Young-diagram inequalities for an SU(3) strip with three sites, one square and one pendant site per cell

For each n ∈ ℤ, the sites aₙ, bₙ and cₙ have three states (colours), P swaps two sites, and

H = Σₙ [P(aₙ, bₙ) + P(aₙ, aₙ₊₁) + P(bₙ, cₙ) + P(bₙ, bₙ₊₁)].

Bound the ground-state energy per cell, e, in exact rationals.

Bounds and percentage ranges are rounded outwards (lower ends down, upper ends up), but values after ≈ are rounded to the nearest. The gap and percentages come from the printed bounds.

Averaged over n, let x = ⟨P(aₙ, bₙ)⟩, y = ⟨P(aₙ, aₙ₊₁)⟩, z = ⟨P(bₙ, cₙ)⟩ and u = ⟨P(bₙ, bₙ₊₁)⟩, so that e = x + y + z + u. A block here is two groups of sites, with one coupling inside each and one between them. The sum P(A) of all swaps in a group equals Σ(column − row) over the boxes of its Young diagram, which has at most three rows and is written by row lengths. The swaps across are P(A; B) = P(A ∪ B) − P(A) − P(B), and α⊗β → γ gives the diagrams of A, B and A ∪ B. A block's lowest level is a linear inequality on the means, and a linear program combines these.

Single bonds give x ≥ −1, y ≥ −1, z ≥ −1 and u ≥ −1, so e ≥ −1 − 1 − 1 − 1 = −4. Such blocks of three gain nothing in x, y, z and u alone.

Blocks of four sites:
- P(a₁, b₂, a₃; a₂) is least for [21]⊗[1] → [211], at −2 − 0 = −2, so x + 2y ≥ −2 (the last optimum had −3).
- P(a₁, b₂; b₁, a₂) is least for [11]⊗[2] → [211], at −2 + 1 − 1 = −2, tied with [2]⊗[11] → [211] and [2]⊗[2] → [22], so 2x + y + u ≥ −2 (was −4).
- P(b₁, c₂, b₃; b₂) is least for [21]⊗[1] → [211], at −2 − 0 = −2, so z + 2u ≥ −2 (was −3).
Then e = (1/3)(x + 2y) + (1/3)(2x + y + u) + (2/3)z + (1/3)(z + 2u) ≥ −2/3 − 2/3 − 2/3 − 2/3 = −8/3 ≈ −2.6667. An optimal point is x = −1/3, y = −5/6, z = −1, u = −1/2.

Blocks of five sites:
- P(b₁, a₂, c₂, b₃; b₂) is least for [22]⊗[1] → [221], at −2 − 0 = −2, tied with [31]⊗[1] → [311], so x + z + 2u ≥ −2 (was −7/3).
Then e = (1/2)(x + 2y) + (1/2)(x + z + 2u) + (1/2)z ≥ −1 − 1 − 1/2 = −5/2 = −2.5. An optimal point is x = −1/2, y = −3/4, z = −1, u = −1/4. Such blocks of six gain nothing in x, y, z and u alone.

All two-group blocks of up to six among seven consecutive sites (ordered a₁, b₁, c₁, a₂, …), with 15 unknowns, stay at −5/2.

From above, take products of antisymmetrized blocks. A swap is −1 inside one, and between blocks its mean is the chance of equal colours. Periods of 1, 2, 3 and 4 cells were searched.
- Single sites, repeated every two cells: give colour 1 to a₁, c₁, b₂ and colour 2 to b₁, a₂, c₂. Then x = 0, y = 0, z = 0 and u = 0, so e ≤ 0.
- Pairs, repeated every three cells: antisymmetrize b₁c₁ in colours {1, 2}, a₂a₃ in colours {1, 2}, b₂c₂ in colours {1, 3} and b₃c₃ in colours {2, 3}; give colour 3 to a₁. Then x = (0 + 2×1/4)/3 = 1/6, y = (2×0 − 1)/3 = −1/3, z = −1 and u = 1/4, so e ≤ −11/12 ≈ −0.9167.
- Up to three sites, repeated every cell: antisymmetrize a₁b₁c₁ in a singlet. Then x = −1, y = 1/3, z = −1 and u = 1/3, so e ≤ −4/3 ≈ −1.3333.

Numerically, weighted clusters of 9 sites certify e ≥ −2.170 (0.4 s for the best cluster tried), and a matrix-product state of bond dimension 32 certifies e ≤ −1.881 (5 s). The gap between the rational bounds −5/2 and −4/3 is 1.167, about 36% of the best upper bound's depth below the infinite-temperature energy of 4/3. By the numerical bounds, the rational lower bound's own error is 28 to 54% of that gap.

The matrix-product state has x = −0.557, y = −0.316, z = −0.953 and u = −0.056 (uncertified). Its excess over −5/2, which includes its own error, is the sum of each inequality's slack times its multiplier:

inequality | slack | multiplier | product
x + 2y ≥ −2 | 0.811 | 1/2 | 0.406
x + z + 2u ≥ −2 | 0.378 | 1/2 | 0.189
z ≥ −1 | 0.047 | 1/2 | 0.024

These products, from the rounded means, add up to 0.619.

With coupling J on the u bonds, e = x + y + z + Ju. The inequalities above give:

J | optimal x, y, z, u | e ≥
0 to 1/3 | −1, −1/2, −1, 1/2 | −5/2 + (1/2)J
1/3 to 1 | −1/2, −3/4, −1, −1/4 | −9/4 − (1/4)J
1 to 2 | 0, −1, −1, −1/2 | −2 − (1/2)J
2 to 4 | 0, −1, 0, −1 | −1 − J